Density-matrix bounds for HSeCl as the Se–H bond stretches, (4e, 4o)

The model geometry is Cs, with these bond lengths in Å: Se–Cl 2.18; Se–H 1.47. Angle: H–Se–Cl 95°. From there Se–H is set to r = 1.2, 1.47, 1.8, 2.1, 2.5, 2.9 and 3.7 Å, the pieces moving rigidly. At each point H is the Coulomb Hamiltonian of 4 electrons in the 4 natural orbitals of a ¹A′ CASSCF/def2-SVP solution, with 24 inner orbitals (17 a′, 7 a″) kept full. This finite model is defined by its integrals in double precision, and its lower bounds say nothing about the continuum.

Orbitals at 1.47 Å (Cs labels; main atomic weights):
1 (a′): σ(Se–H); Se 4p 55%, H 1s 42%
2 (a′): σ(Se–Cl); Cl 3p 60%, Se 4p 36%
3 (a′): σ*(Se–Cl); Se 4p 52%, Cl 3p 35%
4 (a′): σ*(Se–H); H 1s 49%, Se 4p 41%

E(r) is H's lowest singlet eigenvalue, in millihartree (mEh) from −2859.471 hartree. The correlation energy will mean its depth below the restricted Hartree–Fock solution of H that is reached from Φ, the closed-shell determinant of these orbitals with most weight in that state. How do the lower bounds hold up along this path, and do MP2 or coupled cluster fall below them?

Energy bounds are rounded outwards (lower ones down, upper ones up), and MP2, CCSD and CCSD(T) energies towards E. The bounds' gaps, and the percentages that follow, come from the printed numbers, and are rounded up where marked ≤.

⟨H⟩ is linear in the one- and two-electron density matrices (the moments), so its minimum under conditions that every state obeys is a lower bound, here certified in interval arithmetic. The minimizing moments are called the optimum. With annihilators a, occupations n = a†a and their total N, ⟨B†B⟩ ≥ 0 for any linear combination B of monomials aa (D), a†a† (Q) or a†a (G). For aaa (T1) or a†aa (T2), the three-electron terms cancel in ⟨B†B + BB†⟩ ≥ 0. The moments are spin-invariant, and obey the sum rules ⟨X(N − 4)⟩ = ⟨XS_z⟩ = 0 for X = 1 or a†a.

Full CI gives the trial state Ψ (¹A′), which is numerically exact, so the gaps below are the lower bounds' own slack.
r | natural occupations | weight of Φ | correlation energy | E ≤
1.2 Å | 1.99 1.96 0.04 0.01 | 0.97 | 28.1 | 17.433
1.47 Å | 1.97 1.96 0.04 0.03 | 0.97 | 33.7 | −33.383
1.8 Å | 1.96 1.93 0.07 0.04 | 0.94 | 45.0 | −11.407
2.1 Å | 1.96 1.85 0.15 0.04 | 0.90 | 60.4 | 20.588
2.5 Å | 1.96 1.66 0.34 0.04 | 0.81 | 88.8 | 51.446
2.9 Å | 1.96 1.44 0.56 0.04 | 0.70 | 122 | 66.385
3.7 Å | 1.96 1.15 0.85 0.04 | 0.56 | 178 | 73.920

Lower bounds, with each gap as a share of the correlation energy:
r | DQ | DQG | DQG+T1 | DQG+T1+T2
1.2 Å | 9.67 (28%) | 16.795 (2.3%) | 17.428 (0.018%) | 17.432 (≤ 0.0036%)
1.47 Å | −52.39 (56%) | −34.194 (2.4%) | −33.399 (0.047%) | −33.385 (≤ 0.0060%)
1.8 Å | −40.6 (65%) | −12.398 (2.2%) | −11.449 (0.093%) | −11.413 (0.013%)
2.1 Å | −12.0 (54%) | 19.437 (1.9%) | 20.524 (0.11%) | 20.576 (0.020%)
2.5 Å | 16.8 (39%) | 50.233 (1.4%) | 51.374 (0.081%) | 51.434 (0.014%)
2.9 Å | 28.8 (31%) | 65.329 (0.87%) | 66.320 (0.053%) | 66.379 (0.0049%)
3.7 Å | 31.0 (24%) | 73.337 (0.33%) | 73.885 (0.020%) | 73.918 (≤ 0.0012%)
mean seconds | 0.01 | 0.03 | 0.03 | 0.08

Next is the DQG optimum, uncertified. An eigenvalue is the least value of a condition's mean square over B with coefficients of norm 1 (– if above −10⁻⁵).
r | DQG gap | largest difference from Ψ's occupations | T1 eigenvalue | T2 eigenvalue | gap closed by T1
1.2 Å | 0.638 | 0.0005 | −0.0014 | −0.0026 | 99.2%
1.47 Å | 0.811 | 0.0010 | −0.0024 | −0.0041 | 98%
1.8 Å | 0.991 | 0.0017 | −0.0038 | −0.0066 | 96%
2.1 Å | 1.151 | 0.0022 | −0.0052 | −0.0089 | 94%
2.5 Å | 1.213 | 0.0025 | −0.0065 | −0.011 | 94%
2.9 Å | 1.056 | 0.0055 | −0.0071 | −0.012 | 94%
3.7 Å | 0.583 | 0.012 | −0.0074 | −0.012 | 94%

At 1.47 Å, Ψ has the leading weights |2200⟩ 0.966, |2020⟩ 0.019, |0202⟩ 0.013 (digits are occupations of that point's natural orbitals, in order). The DQG optimum violates T2, for example on orbitals 1 [σ(Se–H)], 2 [σ(Se–Cl)], 3 [σ*(Se–Cl)] and 4 [σ*(Se–H)]. Take B₁ = a†₃↑a₄↑a₂↑, B₂ = a†₄↓a₃↓a₂↑ and B₃ = a†₂↓a₂↑a₁↓ (braces are anticommutators).
rounded mean of | Ψ | DQG
{B₁†, B₁} = n₂↑(1−n₃↑)n₄↑ + (1−n₂↑)n₃↑(1−n₄↑) = n₃↑ − n₂↑n₃↑ + n₂↑n₄↑ − n₃↑n₄↑ | 0.0324 | 0.0307
{B₂†, B₂} = n₂↑n₃↓(1−n₄↓) + (1−n₂↑)(1−n₃↓)n₄↓ | 0.0010 | 0.0006
{B₃†, B₃} = n₁↓n₂↑(1−n₂↓) + (1−n₁↓)(1−n₂↑)n₂↓ | 0.0010 | 0.0004
{B₁†, B₂} = [n₂↑ + (1−n₂↑)]a†₄↑a†₄↓a₃↓a₃↑ = a†₄↑a†₄↓a₃↓a₃↑ | 0.0014 | 0.0052
{B₁†, B₃} = −[n₂↑ + (1−n₂↑)]a†₂↓a†₄↑a₃↑a₁↓ = −a†₂↓a†₄↑a₃↑a₁↓ | −0.0021 | −0.0049
{B₂†, B₃} = −[n₂↑ + (1−n₂↑)]a†₂↓a†₃↓a₄↓a₁↓ = −a†₂↓a†₃↓a₄↓a₁↓ | 0.0002 | 0.0003
For B = B₁ − 2B₂ + 2B₃, the last column gives ⟨B†B + BB†⟩ = 0.0307 + 4×0.0006 + 4×0.0004 − 4×0.0052 − 4×0.0049 − 8×0.0003 = −0.0081, against 0.0248 in Ψ. Alone, this 3×3 block gives E ≥ −33.948, closing 30% of the gap.

That optimum also violates T1, for example on orbitals 1 [σ(Se–H)], 2 [σ(Se–Cl)] and 3 [σ*(Se–Cl)]. Take B₁ = a₃↑a₂↓a₂↑ and B₂ = a₃↑a₂↓a₁↑.
rounded mean of | Ψ | DQG
{B₁†, B₁} = n₂↑n₂↓n₃↑ + (1−n₂↑)(1−n₂↓)(1−n₃↑) = 1 − n₂↑ − n₂↓ − n₃↑ + n₂↑n₂↓ + n₂↑n₃↑ + n₂↓n₃↑ | 0.0004 | 0.0004
{B₂†, B₂} = n₁↑n₂↓n₃↑ + (1−n₁↑)(1−n₂↓)(1−n₃↑) | 0.0006 | 0.0002
{B₁†, B₂} = [n₂↓n₃↑ − (1−n₂↓)(1−n₃↑)]a†₂↑a₁↑ = −(1 − n₂↓ − n₃↑)a†₂↑a₁↑ | 0.0004 | 0.0009
In the last column the cross term's size exceeds the Cauchy–Schwarz limit √(0.0004×0.0002) = 0.0003. For B = B₁ − B₂, ⟨B†B + BB†⟩ = 0.0004 + 0.0002 − 2×0.0009 = −0.0012, against 0.0002 in Ψ. Alone, this 2×2 block gives E ≥ −34.072, closing 15% of the gap.

At 2.5 Å, where the DQG gap is largest in mEh, Ψ has the leading weights |2200⟩ 0.811, |2020⟩ 0.167, |0202⟩ 0.017. The DQG optimum violates T1, for example on orbitals 1 [σ(Se–Cl)], 2 [σ(Se–H)], 3 [σ*(Se–H)] and 4 [σ*(Se–Cl)]. Take B₁ = a₃↑a₁↓a₁↑ and B₂ = a₄↑a₂↓a₁↑.
rounded mean of | Ψ | DQG
{B₁†, B₁} = n₁↑n₁↓n₃↑ + (1−n₁↑)(1−n₁↓)(1−n₃↑) = 1 − n₁↑ − n₁↓ − n₃↑ + n₁↑n₁↓ + n₁↑n₃↑ + n₁↓n₃↑ | 0.1839 | 0.1832
{B₂†, B₂} = n₁↑n₂↓n₄↑ + (1−n₁↑)(1−n₂↓)(1−n₄↑) | 0.0009 | 0.0000
{B₁†, B₂} = [n₁↑ + (1−n₁↑)]a†₁↓a†₃↑a₄↑a₂↓ = a†₁↓a†₃↑a₄↑a₂↓ | −0.0111 | −0.0186
In the last column B₂ has a mean square of about zero, which by Cauchy–Schwarz leaves no room for such a cross term. For B = B₁ + 7B₂, ⟨B†B + BB†⟩ = 0.1832 + 49×0.0000 − 14×0.0186 = −0.0772, against 0.0726 in Ψ. Alone, this 2×2 block gives E ≥ 50.622, closing 32% of the gap.

That optimum also violates T2, for example on orbitals 1 [σ(Se–Cl)], 2 [σ(Se–H)], 3 [σ*(Se–H)] and 4 [σ*(Se–Cl)]. Take B₁ = a†₁↓a₄↓a₂↑ and B₂ = a†₁↓a₃↓a₁↑.
rounded mean of | Ψ | DQG
{B₁†, B₁} = (1−n₁↓)n₂↑n₄↓ + n₁↓(1−n₂↑)(1−n₄↓) = n₁↓ − n₁↓n₂↑ − n₁↓n₄↓ + n₂↑n₄↓ | 0.1839 | 0.1831
{B₂†, B₂} = n₁↑(1−n₁↓)n₃↓ + (1−n₁↑)n₁↓(1−n₃↓) | 0.0009 | 0.0000
{B₁†, B₂} = [(1−n₁↓) + n₁↓]a†₂↑a†₄↓a₃↓a₁↑ = a†₂↑a†₄↓a₃↓a₁↑ | −0.0111 | −0.0186
In the last column B₂ has a mean square of about zero, which by Cauchy–Schwarz leaves no room for such a cross term. For B = B₁ + 7B₂, ⟨B†B + BB†⟩ = 0.1831 + 49×0.0000 − 14×0.0186 = −0.0773, against 0.0726 in Ψ. Alone, this 2×2 block gives E ≥ 50.358, closing 10% of the gap.

At 3.7 Å, Ψ has the leading weights |2200⟩ 0.561, |2020⟩ 0.417, |0202⟩ 0.012. The DQG optimum violates T1, for example on orbitals 1 [σ(Se–Cl)], 2 [σ(Se–H)], 3 [σ*(Se–H)] and 4 [σ*(Se–Cl)]. Take B₁ = a₄↓a₄↑a₂↑ and B₂ = a₄↑a₃↓a₁↑.
rounded mean of | Ψ | DQG
{B₁†, B₁} = n₂↑n₄↑n₄↓ + (1−n₂↑)(1−n₄↑)(1−n₄↓) = 1 − n₂↑ − n₄↑ − n₄↓ + n₂↑n₄↑ + n₂↑n₄↓ + n₄↑n₄↓ | 0.4286 | 0.4295
{B₂†, B₂} = n₁↑n₃↓n₄↑ + (1−n₁↑)(1−n₃↓)(1−n₄↑) | 0.0012 | 0.0000
{B₁†, B₂} = −[n₄↑ + (1−n₄↑)]a†₂↑a†₄↓a₃↓a₁↑ = −a†₂↑a†₄↓a₃↓a₁↑ | −0.0185 | −0.0277
In the last column B₂ has a mean square of about zero, which by Cauchy–Schwarz leaves no room for such a cross term. For B = B₁ + 10B₂, ⟨B†B + BB†⟩ = 0.4295 + 100×0.0000 − 20×0.0277 = −0.1245, against 0.1786 in Ψ. Alone, this 2×2 block, the better of two tried, gives E ≥ 73.464, closing 22% of the gap.

MP2, CCSD (iterated from the CISD amplitudes) and CCSD(T) are floating-point values for the same H, on the restricted Hartree–Fock solution that Φ relaxes to. A value below a lower bound is marked with the first rung that shows it. A ? means that the printed bounds do not decide. Unmarked values lie above E.
r | HOMO–LUMO gap (hartree) | MP2 | CCSD | CCSD(T)
1.2 Å | 0.68 | 27.6 | 17.445 | 17.437
1.47 Å | 0.68 | −20.6 | −33.356 | −33.373
1.8 Å | 0.63 | 7.0 | −11.353 | −11.386
2.1 Å | 0.49 | 47.4 | 20.657 | 20.612
2.5 Å | 0.35 | 93.8 | 51.501 | 51.446 ?
2.9 Å | 0.27 | 124.4 | 66.387 | 66.327 < DQG+T1+T2
3.7 Å | 0.18 | 139.6 | 73.813 < DQG+T1 | 73.72 < DQG+T1
CCSD(T) is below this H's exact energy at 2.9 Å and 3.7 Å, at 3.7 Å by at least 73.918 − 73.72 = 0.198 mEh (0.11% of the correlation energy). CCSD is below this H's exact energy at 3.7 Å, by at least 73.918 − 73.813 = 0.105 mEh (0.059% of the correlation energy).

One point's lower bound and another's upper bound enclose E(3.7 Å) − E(1.47 Å), which the trial energies put at 107.303.
conditions | at least | at most | width over that
DQG | 73.337 − (−33.383) = 106.72 | 73.920 − (−34.194) = 108.114 | 1.3%
DQG+T1 | 73.885 − (−33.383) = 107.268 | 73.920 − (−33.399) = 107.319 | 0.048%
DQG+T1+T2 | 73.918 − (−33.383) = 107.301 | 73.920 − (−33.385) = 107.305 | 0.0037%
DQG proves that 1.47 Å is the lowest of these points in this orbital space, whereas DQ cannot rule out 1.8 Å.